Anticommutation bounds for Ising bonds with mixed axes in a field on a 13-site fragment of the face-centred cubic lattice

With Pauli matrices X, Y, Z on 13 sites, H is the sum of
2XᵢXⱼ on i–j = 3–4, 5–7, 8–10
ZᵢZⱼ on i–j = 1–3, 1–4, 2–3, 2–4, 4–9, 5–10, 6–9, 7–9, 11–12, 11–13
YᵢYⱼ on i–j = 4–6, 5–8, 10–11, 10–12, 10–13
−2Zᵢ on every site
Bound its lowest eigenvalue E₀.

Bounds, including those on the stars' eigenvalues, are rounded outwards (lower ones down, upper ones up). Percentages come from the printed bounds.

The 31 terms alone give E₀ ≥ −16×2 − 15×1 = −47. If strings P anticommute in pairs, (Σ cP)² = Σ c². Split H into such groups, and add up their minima:
  2X₃X₄ + Y₄Y₆ − 2Z₄ ≥ −3
  2X₅X₇ + Y₅Y₈ − 2Z₅ ≥ −3
  2X₈X₁₀ + Y₁₀Y₁₃ − 2Z₁₀ ≥ −3
  Y₁₀Y₁₁ − 2Z₁₁ ≥ −√5
  Y₁₀Y₁₂ − 2Z₁₂ ≥ −√5
  the 18 terms left, one by one, ≥ −26
So E₀ ≥ −3×3 − 10×1 − 2×√5 − 8×2 ≥ −39.473.

Halving some terms between two groups does better:
  X₃X₄ + 0.5Y₄Y₆ − 2Z₄ ≥ −√5.25
  X₃X₄ − 2Z₃ ≥ −√5
  X₅X₇ + 0.5Y₅Y₈ − 2Z₅ ≥ −√5.25
  X₅X₇ − 2Z₇ ≥ −√5
  X₈X₁₀ + 0.5Y₅Y₈ − 2Z₈ ≥ −√5.25
  X₈X₁₀ + 0.5Y₁₀Y₁₂ − 2Z₁₀ ≥ −√5.25
  Z₅Z₁₀ + 0.5Y₁₀Y₁₃ ≥ −√1.25
  Z₁₁Z₁₃ + 0.5Y₁₀Y₁₁ ≥ −√1.25
  0.5Y₄Y₆ − 2Z₆ ≥ −√4.25
  0.5Y₁₀Y₁₁ − 2Z₁₁ ≥ −√4.25
  0.5Y₁₀Y₁₂ − 2Z₁₂ ≥ −√4.25
  0.5Y₁₀Y₁₃ − 2Z₁₃ ≥ −√4.25
  the 11 terms left, one by one, ≥ −14
So E₀ ≥ −4×√5.25 − 2×√5 − 8×1 − 2×√1.25 − 4×√4.25 − 3×2 ≥ −38.120.

Or split H into stars, each with the field on a site and half of each of its bonds. Their lowest eigenvalues are at least −3 for {1,2}, −3.163 for {3}, −3.675 for {4}, −2.739 for {5}, −2.55 for {6,12,13}, −2.693 for {7}, −2.292 for {8}, −3.5 for {9}, −3.083 for {10} and −3.042 for {11}, so E₀ ≥ −37.837.

From above, take a stabilizer state with Z₁ = Z₂ = Z₆ = Z₈ = Z₉ = Z₁₀ = Z₁₂ = Z₁₃ = +1 and X₃X₄ = X₅X₇ = Z₁₁Z₁₂ = −1. Then Z₁₁Z₁₃ = Z₁₁Z₁₂·Z₁₂·Z₁₃ = −1, Z₆Z₉ = Z₆·Z₉ = +1 (frustrated) and Z₁₁ = Z₁₁Z₁₂·Z₁₂ = −1 (frustrated). The other 17 terms average 0, as each anticommutes with one of these (X₈X₁₀ with Z₈, Z₁Z₃ with X₃X₄, Z₁Z₄ with X₃X₄, Z₂Z₃ with X₃X₄, Z₂Z₄ with X₃X₄, Z₄Z₉ with X₃X₄, Z₅Z₁₀ with X₅X₇, Z₇Z₉ with X₅X₇, …). So E₀ ≤ −10×2 − 2×1 + 1 + 2 = −19.

A Lanczos vector on 8192 states certifies E₀ ≤ −21.59754. Relative to that upper bound, the groups are 77% off, the stars 75% and the stabilizer state 12%. A moment bound minimizes ⟨H⟩ requiring only ⟨O†O⟩ ≥ 0, for O in the span of 1 and:
  the 39 single Paulis (106 moments after symmetry): E₀ ≥ −27.321, 27% off
  the 31 terms, knowing only which anticommute (Lovász): E₀ ≥ −37.560, 74% off
  the terms, with their true products (270 moments): E₀ ≥ −21.926, 1.5% off
  + all strings on a site or bond (997 moments, 0.7 s): E₀ ≥ −21.5990, 0.0068% off
  + products of touching terms (1470 moments, 2 s): E₀ ≥ −21.59776, 0.0010% off

Uncertified means of each type of term:
term | Lovász | last relaxation | a ground state
XX | −0.314 | −0.636 | −0.636
ZZ | −0.961 | 0.221 | 0.149
YY | −0.224 | −0.374 | −0.374
Z | 0.959 | 0.697 | 0.670